Bounds on the spin states of a dimer of σ-bonded four-orbital ions with 11 electrons

The cluster has eight orbitals and 11 electrons, with model parameters in eV:
- ions A and B: orbitals σ, a, b and c at ε = 0, with a, b and c raised by 0.5; U = 2.5, J = 0.5
Each atom has Σ εᵢnᵢ + U Σ nᵢ↑nᵢ↓, plus Kanamori's (U − 5J/2)nᵢnⱼ − 2J Sᵢ·Sⱼ + J(c†ᵢ↑c†ᵢ↓cⱼ↓cⱼ↑ + h.c.) for each pair of its orbitals. The hopping −t Σσ (c†ᵢσ cⱼσ + h.c.) has t = 0.8 for A(σ)–B(σ).

E(S) is this finite model's lowest energy with total spin S, measured from 37.5 eV, the rounded minimum without hopping. Which spin is lowest, and how much of the Hilbert space does a proof need?

Bounds are rounded outwards (lower ones down, upper ones up, after a tiny safety margin that can shift even round values). Unless stated otherwise, differences and percentages come from the printed numbers, and those marked ≤ are rounded up.

Write n(s) for an atom with n electrons and spin s. The atomic multiplets used below are
- A and B: 5(3/2) at 15; 5(1/2) at 16.5; 6(1) at 23; 6(0) at 24

Sort the states of spin S into classes by the multiplet on each atom, merging classes that differ by a symmetry of the bond pattern. If a state's parts have lengths xₖ, then ⟨H⟩ ≥ Σ fₖxₖ² − 2Σ τₖₗxₖxₗ, where fₖ is class k's atomic energy and τₖₗ, for l < k, is the norm of the hopping between two classes. So this comparison matrix's lowest eigenvalue bounds E(S) from below. H also conserves the parity of the electron count in each of {A(σ), B(σ)}, A(a), A(b), A(c), B(a), B(b) and B(c), so each parity sector can have its own matrix, and E(S) is at least the least of their bounds. Numerically a lowest state lies in (odd, even, odd, odd, odd, even, odd) for S = 1/2 and 5/2 and (odd, odd, even, odd, even, odd, odd) for S = 3/2. There the matrix has three classes for S = 1/2, three classes for S = 3/2 and one class for S = 5/2. Hopping within a class lowers f by the amount shown.

class | A B | f | τ to earlier rows, S = 1/2 | τ to earlier rows, S = 3/2 | τ to earlier rows, S = 5/2 | x² at the bound, S = 5/2 | true weight
1 | 6(1) 5(3/2) | 0.5 | 0.267 within | 0.533 within | 0.800 within | 1.000 | 1.000
2 | 6(0) 5(3/2) | 1.5 | no such state | – | no such state | – | –
3 | 6(1) 5(1/2) | 2 | 0.754 to 1, 0.267 within | 0.596 to 1, 0.800 to 2, 0.533 within | no such state | – | –
4 | 6(0) 5(1/2) | 3 | 0.800 to 3, 0.800 within | no such state | no such state | – | –

With their entries unrounded, the matrices' lowest eigenvalues are at least −0.1259, −0.2880 and −0.3001. Next, keep all states below a cut in f. Alone they give an upper bound. Keeping their coupling to the rest, whose own block is replaced by floors from its comparison matrix, gives a lower bound. For S = 5/2 the cuts keep 30 and 54 of 56 states. The last row is a verified diagonalization, and the others took 5.9 s in all.

method | E(1/2) | E(3/2) | E(5/2)
classes by charge alone | ≥ −0.302 | ≥ −0.597 | ≥ −0.513
classes by multiplet | ≥ −0.254 | ≥ −0.344 | ≥ −0.301
classes by multiplet and parity | ≥ −0.126 | ≥ −0.288 | ≥ −0.301
cut at 1 eV | [−0.126, 0.001] | [−0.288, −0.033] | [−0.301, −0.299]
cut at 3 eV | [−0.016, −0.015] | [−0.166, −0.165] | [−0.301, −0.299]
all states | [−0.0159, −0.0158] | [−0.1651, −0.1650] | [−0.3001, −0.2999]

For S = 5/2 the multiplet bound in the sector shown is tight to 10⁻⁶ eV before rounding. The ground state is a sextet, and the quartet is 134.8 to 135.1 meV higher. Given its upper bound, the rows down to classes by multiplet and parity already exclude the other spins shown. Successive intervals from S = 1/2 are in the ratio 1 : 0.90, where a Heisenberg coupling gives 1 : 5/3 and pure double exchange gives equal ones.

With every hopping scaled, the bound by multiplet and parity and a numerical eigenvector give these brackets.

factor | E(1/2) | E(3/2) | E(5/2) | width/|E(5/2)|
0.25 | [−0.00001, 0.00001] | [−0.00001, 0.00001] | [−0.00001, 0.00001] | –
0.5 | [−0.00001, 0.00001] | [−0.00001, 0.00001] | [−0.00001, 0.00001] | –
1.5 | [−0.663, −0.363] | [−0.855, −0.539] | [−0.70001, −0.69999] | ≤0.01%
2 | [−1.293, −0.811] | [−1.481, −0.923] | [−1.10001, −1.09999] | ≤0.01%